Is there a bond in the 6hδ state of an electron and the charges 1 and 0.8?

An electron in ℝ³ has H = −½Δ − 1/r_A − 0.8/r_B in atomic units, with A and B fixed R apart. In ξ = (r_A+r_B)/R and η = (r_B−r_A)/R, the level that becomes 6h in the united atom, 6hδ, has axial angular momentum m = 2, no node in ξ and 3 nodes in η. With its energy E(R), does W = E + 0.8/R have a well, or dip under its limit at infinite R?

Bounds are rounded outwards (lower ones down, upper ones up), with the well's depth rounded down and distances after "good to" up. The percentage comes from the printed numbers.

3dδ, 4fδ, 5gδ and 6hδ never cross, so at large R they end at −1/18 (n = 3 on A), −8/225 (n = 3 on B), −1/32 (n = 4 on A) and −1/50 (n = 4 on B) (in a tie B's state is lower, as it feels the larger neighbour), 6hδ with parabolic numbers n₁ = 0, n₂ = 1. There W ≈ −1/50 − 1/(5R) − 15/(2R²) + 225/(2R³) (uncertified), which attracts at long range through the charges 1 and −0.2 of the fragments.

With E = −2p²/R², 2r_Ar_B(H−E) is the sum of X = −∂(ξ²−1)∂ + 4/(ξ²−1) + p²(ξ²−1) − 1.8Rξ on ξ > 1 and Y = −∂(1−η²)∂ + 4/(1−η²) + p²(1−η²) − 0.2Rη on |η| < 1. X's lowest eigenvalue α and Y's fourth β grow with p and cancel at the level, so 6hδ lies above a trial energy exactly when α + β > 0 there. On Laguerre and Legendre series, X and Y are diagonal plus a sum of squares. Dropping the squares beyond a cut gives exact floors under α and β, and zeroing the coefficients beyond it gives ceilings.
An uncertified scan of the curve suggests three distances, and their energies the trial value W = −0.0268, where p² = 0.4R + 0.0134R²:
R = 40, p² ≈ 37.440: α ≥ −52.0 and β ≥ 52.2, so α + β ≥ 0.2.
R = 50, p² ≈ 53.500: α ≤ −63.4 and β ≤ 63.1, so α + β ≤ −0.3.
R = 60, p² ≈ 72.240: α ≥ −75 and β ≥ 76, so α + β ≥ 1.
So W is under −0.0268 at 50 but above it at 40 and 60, and has a minimum between. Shorter cuts at N Laguerre and L Legendre terms show how many that takes:
N | L | W(40) ≥ | W(50) ≤ | W(60) ≥ | well? | time
2 | 5 | −0.03372 | −0.02459 | −0.04527 | undecided | 10 ms
2 | 7 | −0.02956 | −0.02673 | −0.03071 | undecided | 10 ms
2 | 9 | −0.02726 | −0.02699 | −0.02686 | undecided | 10 ms
3 | 11 | −0.02654 | −0.02706 | −0.02602 | yes | 10 ms

Closer triples narrow it. W(46) is at least 8.8×10⁻⁵ under W(44) and 5.6×10⁻⁶ under W(48). W(46.8) is at least 6.6×10⁻⁷ under W(46.6) and 2.0×10⁻⁷ under W(47). So a minimum lies within 0.2 of 46.8, where W ≤ −0.02716.

Here are more enclosures along 6hδ. The kinetic energy T, and W's slope, which the virial theorem gives as −(W+T)/R from unrounded values, are uncertified.
R | E | W + 1/50 | T | slope
28 | [−0.04883, −0.04882] | [−0.00026, −0.00024] | 0.0473 | −0.00097
37 | [−0.04736, −0.04735] | [−0.00574, −0.00572] | 0.0380 | −0.00033
46 | [−0.04455, −0.04454] | [−0.00716, −0.00714] | 0.0280 | −1.9×10⁻⁵
59 | [−0.03970, −0.03969] | [−0.00615, −0.00613] | 0.0185 | 0.00013
75 | [−0.03488, −0.03487] | [−0.00422, −0.00420] | 0.0171 | 9.5×10⁻⁵
120 | [−0.02884, −0.02883] | [−0.00218, −0.00216] | 0.0195 | 2.3×10⁻⁵
150 | [−0.02699, −0.02698] | [−0.00166, −0.00164] | 0.0197 | 1.3×10⁻⁵

To cover the gaps between these points, note that the product RE falls as R grows, with slope −T. So a floor under E at R keeps W ≥ −0.033 inwards as far as (RE + 0.8)/(−0.033):
E(150) ≥ −0.027 gives RW ≥ −3.25, good to 99.
E(99) ≥ −0.0309 gives RW ≥ −2.2591, good to 69.
E(69) ≥ −0.0365 gives RW ≥ −1.7185, good to 53.
E(53) ≥ −0.042 gives RW ≥ −1.426, good to 43.3.
E(43.3) ≥ −0.0455 gives RW ≥ −1.17015, good to 35.5.
E(35.5) ≥ −0.0478 gives RW ≥ −0.8969, good to 27.2.
E(27.2) ≥ −0.0489 gives RW ≥ −0.53008, good to 17.
E(17) ≥ −0.0478 gives RW ≥ −0.0126, good to 1.
E(1) ≥ −0.0451 gives RW ≥ 0.7549, good to 0.
That is 9 steps. W ≥ −0.0285 takes 18 steps (0.3 s). W ≥ −0.02735 takes 44 steps (0.4 s).

So the least W for R ≤ 150 is in [−0.02735, −0.02716], a gap of 2.7% of the depth 0.00716 that comes next. 6hδ is bound by at least 0.00716 hartree (0.19 eV) against −1/50. Multiplying both charges by t, at R/t, multiplies E by t² and the repulsion by t³, so it stays bound for t < 1 + 0.00716×46.8/0.8, which is at least 1.41.